The saturation field of the spin-2 XXZ J₁–J₂ chain with single-ion anisotropy

Each site n ∈ ℤ has a spin Sₙ of length 2 (ħ = 1), and

H = H₀ − h Sᶻ_total, with H₀ = Σₙ [−(SˣₙSˣₙ₊₁ + SʸₙSʸₙ₊₁) − 0.5 SᶻₙSᶻₙ₊₁ + 1.5 (SˣₙSˣₙ₊₂ + SʸₙSʸₙ₊₂) + 0.75 SᶻₙSᶻₙ₊₂ − (Sᶻₙ)²].

Bracket h_sat, the least h at which the polarized state is a ground state.

Bounds are rounded outwards (lower ones down, upper ones up), sometimes with a tiny safety margin.

The polarized state has ⟨H₀⟩ = −0.5 × 4 + 0.75 × 4 − 4 = −3 per site. A magnon (one spin lowered by a step) of momentum k costs h + T(k), with T(k) = 2 − 4 cos k + 6 cos 2k.

With u = cos k, h + T = h + 12u² − 4u − 4. This is h + 4 at k = 0 and h + 12 at k = π. Over all k, the largest root in h occurs at cos k = 1/6. Below it a magnon lowers the energy, so h_sat ≥ h₁ = 13/3, where h + T = 12(u − 1/6)².

For each spin let ν = s − Sᶻ and β = S⁺/√(2s). Then, summing the quadratic form over sites, H = const + β†(h + T)β + V, with

V = Σₙ [−0.5 νₙνₙ₊₁ + 0.75 νₙνₙ₊₂ + (h − 2) νₙ(νₙ − 1)/4].

At h = 13/3, with |A|² = A†A, β†(h + T)β = Σₙ [(1/12) |3S⁺ₙ − S⁺ₙ₊₁ + 3S⁺ₙ₊₂|²]. Magnons attract through νₙνₙ₊₁, so h₁ might not suffice.

From above, H is the sum of the translates of

K = −(1/2) (Sˣ₁Sˣ₂ + Sʸ₁Sʸ₂ + Sˣ₂Sˣ₃ + Sʸ₂Sʸ₃) − (1/4) (Sᶻ₁Sᶻ₂ + Sᶻ₂Sᶻ₃) + (3/2) (Sˣ₁Sˣ₃ + Sʸ₁Sʸ₃) + (3/4) Sᶻ₁Sᶻ₃ − (1/3) [(Sᶻ₁)² + (Sᶻ₂)² + (Sᶻ₃)²] − h[(1/3) (Sᶻ₁ + Sᶻ₂ + Sᶻ₃)],

whose polarized state lies below all its states with 1, 2, 3 and 4 magnons beyond h ≈ 9.00000, 7.804, 6.601 and 5.378 respectively (no larger number needs more than the highest of these), so h_sat ≤ 9.00001. Adding to K the best terms that cancel between translates gives 4.33334.

So 13/3 ≤ h_sat ≤ 4.33334, which is within 0.00001 of h₁. The upper bound comes from K with the best terms added, by a separate certificate that is not printed.

With coupling g on (Sᶻₙ)², and 2, 3 and 4 magnons kept within spans of only 32, 16 and 10 sites, which can understate or hide their binding:

g | h₁ | reached at | from 2 to 4 magnons | best upper bound on S₁S₂S₃
−0.25 | 79/12 | cos k = 1/6 | not needed | 6.5834
−0.5 | 35/6 | cos k = 1/6 | not needed | 5.8334
−1.5 | 17/6 | cos k = 1/6 | no clear gain | 2.9543
−2 | 4/3 | cos k = 1/6 | 1.5656 (N = 4) | 2.7356